The spatial extent of [3]dendralene from energy bounds alone

[3]Dendralene, C₆H₈, is the planar all-trans zigzag CH₂–CH–C(CH₂)–CH–CH₂, numbered 1 to 5 in that order, with C6 on C3. Its chain bonds lie in the yz plane at ±30° to +y, with the even atoms towards +z, and all its angles are 120°. Its bonds, and their symmetric copies, are C1–C2 = 1.35, C2–C3 = 1.50, C3–C6 = 1.36 and C–H = 1.09 Å. Ĥ is the Coulomb Hamiltonian of 6 π electrons (38 more are frozen) in 6 orbitals: π₁² π₂² π₃² of Hartree–Fock (RHF) in cc-pVDZ, and the 3 virtual π combinations closest to the STO-3G space. Its rounded integrals define a finite-basis problem, not the continuum one. Energies are in mEh, with totals counted from E(RHF) = −231.798 Eh. The Fock levels are π₁ −464 (33% on C3), π₂ −372, π₃ −296 (36% on C6), π₄ 195 (34% on C6), π₅ 284 and π₆ 417 (35% on C3). Percentages are uncertified weights of orbitals on atoms and, below, of vectors in excitations i → a of the RHF determinant (only the largest are listed).

ψ is the lowest of 95 ¹A₁ states (in C₂v), and A is the spatial extent, Σr² over the 6 active electrons, about the centre of nuclear charge (in a₀²). Operators are projected on these states. Enclose ⟨A⟩ in ψ from the concavity of the lowest energy of Ĥ + λA, using a sharp floor under the second level and these trial states, found anew at each λ in fixed orbitals: Ritz vectors in the Hartree–Fock determinant's Krylov spaces. Bounds are rounded outwards. Widths are taken from the printed bounds; other table entries, intermediate steps and diagnostics use unrounded values.

As exceptions, the worked example's bounds on ⟨A⟩, its δ, each λ* and ratios quoted in the text come from the printed numbers. The Ritz bound U is rounded up, and Temple's L down.

Shell by shell, RHF gives 2×10.714 (π₁) + 2×18.621 (π₂) + 2×15.061 (π₃) ≈ 88.79. A's spectrum lies between A₋ = 48.6 and A₊ = 122.5. With ψ as a trial state, the lowest ¹A₁ level of Ĥ + λ(A − 89) obeys E₀(λ) ≤ E₀(0) + λ(⟨A⟩ − 89). So ⟨A⟩ is enclosed by a Ritz bound U ≥ E₀(0) and Temple's L = E − σ²/(β − E) ≤ E₀(±λ), where E and σ are a trial state's mean energy and spread. β is the second level (at λ = 0, 29% π₃² → π₄²) rounded down, and is proved by an untimed Cholesky factorization after lifting the lowest state. λ is in mEh per a₀².

Krylov 4 (4 functions) has U = −79.494. At λ = 2, L = −81.3373 − 17.990²/(248 + 81.3373) ≈ −82.321, so ⟨A⟩ ≥ 89 + (−82.321 + 79.494)/2 ≈ 87.5. At λ = −2, L = −79.7169 − 18.613²/(255 + 79.7169) ≈ −80.752, so ⟨A⟩ ≤ 89 + (−79.494 + 80.752)/2 ≈ 89.7.
λ | E | σ | β | L | ⟨A⟩
−10 | −101.188 | 26.1 | 232 | −103.227 | ≤ 91.4
−5 | −83.914 | 20.2 | 254 | −85.123 | ≤ 90.2
−2 | −79.717 | 18.6 | 255 | −80.752 | ≤ 89.7
−1 | −79.348 | 18.3 | 254 | −80.352 | ≤ 89.9
−0.5 | −79.356 | 18.2 | 253 | −80.350 | ≤ 90.8
0 | −79.494 | 18.1 | 253 | −80.477 | –
0.5 | −79.761 | 18.0 | 252 | −80.738 | ≥ 86.5
1 | −80.157 | 18.0 | 251 | −81.132 | ≥ 87.3
2 | −81.337 | 18.0 | 248 | −82.321 | ≥ 87.5
5 | −88.008 | 19.0 | 238 | −89.112 | ≥ 87.0
10 | −109.768 | 24.3 | 206 | −111.644 | ≥ 85.7

Summed over excited states, the uncertified curvature −E₀″(0) is χ = 2×4.54²/358 (92% π₃ → π₄) + 2×6.86²/511 (84% π₂ → π₅) + 2×5.91²/530 (61% π₁ → π₄) + 2×4.79²/562 (58% π₃ → π₆) + … ≈ 0.522. If the uncertainty δ = U − L(0) = 0.983 and χ stayed constant, ±λ would give a width of 2δ/λ + χλ, which is least, 2.0, at λ* = √(1.966/0.522) ≈ 1.9. Of the actual 2.2, rounding aside, about 51% comes from curvature, 33% from the errors of L and the rest from the error of U.

For each trial space, trying round λ in a range set by λ*, the excitation gap and A's spread, and with the width in units of 0.194, the distance from RHF's 88.791 to the uncertified true 88.597:
trial | dimension | ms each | δ | λ* | best λ tried | lower | upper | width
RHF | 1 | <0.1 | 230 | 30 | ±10 | 51 | A₊ | 370
Krylov 2 | 2 | 0.3 | 31 | 11 | ±10 | 81 | 96 | 77
Krylov 4 | 4 | 0.5 | 0.98 | 1.9 | ±2 | 87.5 | 89.7 | 11
Krylov 6 | 6 | 0.7 | 0.048 | 0.43 | ±0.5 | 88.36 | 88.83 | 2.4
Krylov 8 | 8 | 0.9 | 0.0038 | 0.12 | ±0.1 | 88.53 | 88.67 | 0.72

From Krylov 4 to Krylov 8, δ shrinks 260-fold and the width 16-fold. The RHF value, 88.791, is first excluded by Krylov 8, and that proves that correlation in this space lowers ⟨A⟩ by 0.12 to 0.27 a₀². Of the uncertified shift, −0.194, changes of occupation (chiefly π₁ −0.054, π₂ −0.072, π₃ −0.100, π₄ +0.104 and π₅ +0.073) supply −0.237. The other 0.043 is off-diagonal, A_pq times the density matrix, with its largest terms from π₁–π₄ (2×4.87×0.0182 ≈ 0.18), π₃–π₆ (2×4.62×(−0.0181) ≈ −0.17) and π₃–π₄ (2×3.69×0.00378 ≈ 0.028).

Varying C1–C2, with new orbitals, Krylov 8 gives:
C1–C2 | RHF value | β − U | δ | λ | lower | upper
1.20 Å | 83.25 | 382 | 0.0019 | ±0.1 | 83.105 | 83.183
1.35 Å | 88.79 | 333 | 0.0038 | ±0.1 | 88.53 | 88.67
1.50 Å | 94.56 | 272 | 0.010 | ±0.2 | 94.03 | 94.28
1.60 Å | 98.61 | 230 | 0.021 | ±0.2 | 97.75 | 98.12

So ⟨A⟩ rises at each step from 1.20 Å to 1.60 Å.